Casimir inequalities for the spin-(½, 1, 1, ½) Heisenberg four-leg ladder

Each cell n ∈ ℤ has spins aₙ, bₙ, cₙ and dₙ of lengths ½, 1, 1 and ½ (ħ = 1), and

H = Σₙ [4 (aₙ·aₙ₊₁ + bₙ·bₙ₊₁ + cₙ·cₙ₊₁ + dₙ·dₙ₊₁) + 3 (aₙ·bₙ + bₙ·cₙ + cₙ·dₙ)].

Bound the ground-state energy per cell, e, in exact rationals by adding angular momenta.

Bounds are rounded outwards (lower ones down, upper ones up), but a fraction's decimal after ≈ is rounded to the nearest. The gap and percentages come from the printed bounds, and the one after “at most” is rounded up.

Averaged over n, let x = ⟨aₙ·aₙ₊₁ + dₙ·dₙ₊₁⟩/2, y = ⟨bₙ·bₙ₊₁ + cₙ·cₙ₊₁⟩/2, z = ⟨aₙ·bₙ + cₙ·dₙ⟩/2 and u = ⟨bₙ·cₙ⟩, so that e = 8x + 8y + 6z + 3u. A block here is two groups of spins, with one coupling inside each and one between them. The pairs in a group of total length A add up to [A(A + 1) − Σs(s + 1)]/2, and groups of lengths A ≥ B have a scalar product in [−B(A + 1), AB]. A block's lowest level, averaged over its images under the lattice's symmetries, is a linear inequality on the means, and a linear program combines these.

Single bonds give x ≥ −3/4, y ≥ −2, z ≥ −1 and u ≥ −2, so e ≥ −6 − 16 − 6 − 6 = −34.

Blocks of three spins:
- a₂·(a₁ + a₃) ≥ −½×(1 + 1), so x ≥ −1/2 (the last optimum had −3/4).
- a₁·(b₁ + a₂) ≥ −½×(3/2 + 1), so x + z ≥ −5/4 (was −7/4).
- b₂·(b₁ + b₃) ≥ −1×(2 + 1), so y ≥ −3/2 (was −2).
- b₁·(c₁ + b₂) ≥ −1×(2 + 1), so y + u ≥ −3 (was −4).
Then e = 2x + 6(x + z) + 5y + 3(y + u) ≥ −1 − 15/2 − 15/2 − 9 = −25. An optimal point is x = −1/2, y = −3/2, z = −3/4, u = −3/2.

Blocks of four spins:
- a₂·(a₁ + b₂ + a₃) ≥ −½×(2 + 1), so 2x + z ≥ −3/2 (was −7/4).
- b₂·(b₁ + a₂ + b₃) ≥ −1×(5/2 + 1), so 2y + z ≥ −7/2 (was −15/4).
- b₁·(a₁ + c₁ + b₂) ≥ −1×(5/2 + 1), so y + z + u ≥ −7/2 (was −15/4).
- b₂·(b₁ + c₂ + b₃) ≥ −1×(3 + 1), so 2y + u ≥ −4 (was −9/2).
Then e = 4(2x + z) + (4/3)(2y + z) + (2/3)(y + z + u) + (7/3)(2y + u) ≥ −6 − 14/3 − 7/3 − 28/3 = −67/3 ≈ −22.3333. An optimal point is x = −1/3, y = −4/3, z = −5/6, u = −4/3.

Blocks of five spins:
- b₂·(b₁ + a₂ + c₂ + b₃) ≥ −1×(7/2 + 1), so 2y + z + u ≥ −9/2 (was −29/6).
Then e = 4(2x + z) + (2y + z) + (2y + z + u) + 2(2y + u) ≥ −6 − 7/2 − 9/2 − 8 = −22. An optimal point is x = −1/2, y = −3/2, z = −1/2, u = −1. Such blocks of six gain nothing in x, y, z and u alone.

All two-group blocks of up to six among nine consecutive spins (ordered a₁, b₁, c₁, d₁, a₂, …), with 16 unknowns, stay at −22.

From above, take products of blocks in which two groups at full length are coupled to their least total spin. The projection theorem gives the moments, and a bond between blocks has their product. Periods of 1 and 2 cells were searched.
- Single spins, repeated every two cells: point a₁, c₁, b₂, d₂ up and b₁, d₁, a₂, c₂ down. Then x = −1/4, y = −1, z = −1/2 and u = −1, so e ≤ −16.
- Pairs: nothing lower was found.
- Up to four spins: nothing lower was found.

Numerically, weighted clusters of 10 spins certify e ≥ −22.537 (0.2 s for the best cluster tried), and a matrix-product state of bond dimension 32 certifies e ≤ −19.706 (1 s). The gap between the rational bounds −22 and −16 is 6.00, about 30% of |e| ≈ 19.706. By the numerical bounds, the rational lower bound's own error is at most 39% of that gap.

The matrix-product state has x = −0.372, y = −1.220, z = −0.594 and u = −1.135 (uncertified). Its excess over −22, which includes its own error, is the sum of each inequality's slack times its multiplier:

inequality | slack | multiplier | product
2x + z ≥ −3/2 | 0.162 | 4 | 0.648
2y + z ≥ −7/2 | 0.466 | 1 | 0.466
2y + z + u ≥ −9/2 | 0.331 | 1 | 0.331
2y + u ≥ −4 | 0.425 | 2 | 0.850

These products, from the rounded means, add up to 2.295.

With coupling J on the z and u bonds, e = 8x + 8y + 2Jz + Ju. Other blocks then matter too:
- b₁·(a₁ + c₁) ≥ −1×(3/2 + 1), so z + u ≥ −5/2.

J | optimal x, y, z, u | e ≥
0 to 4 | −1/2, −3/2, −1/2, −1 | −16 − 2J
4 to 16 | −1/4, −1, −1, −3/2 | −10 − (7/2)J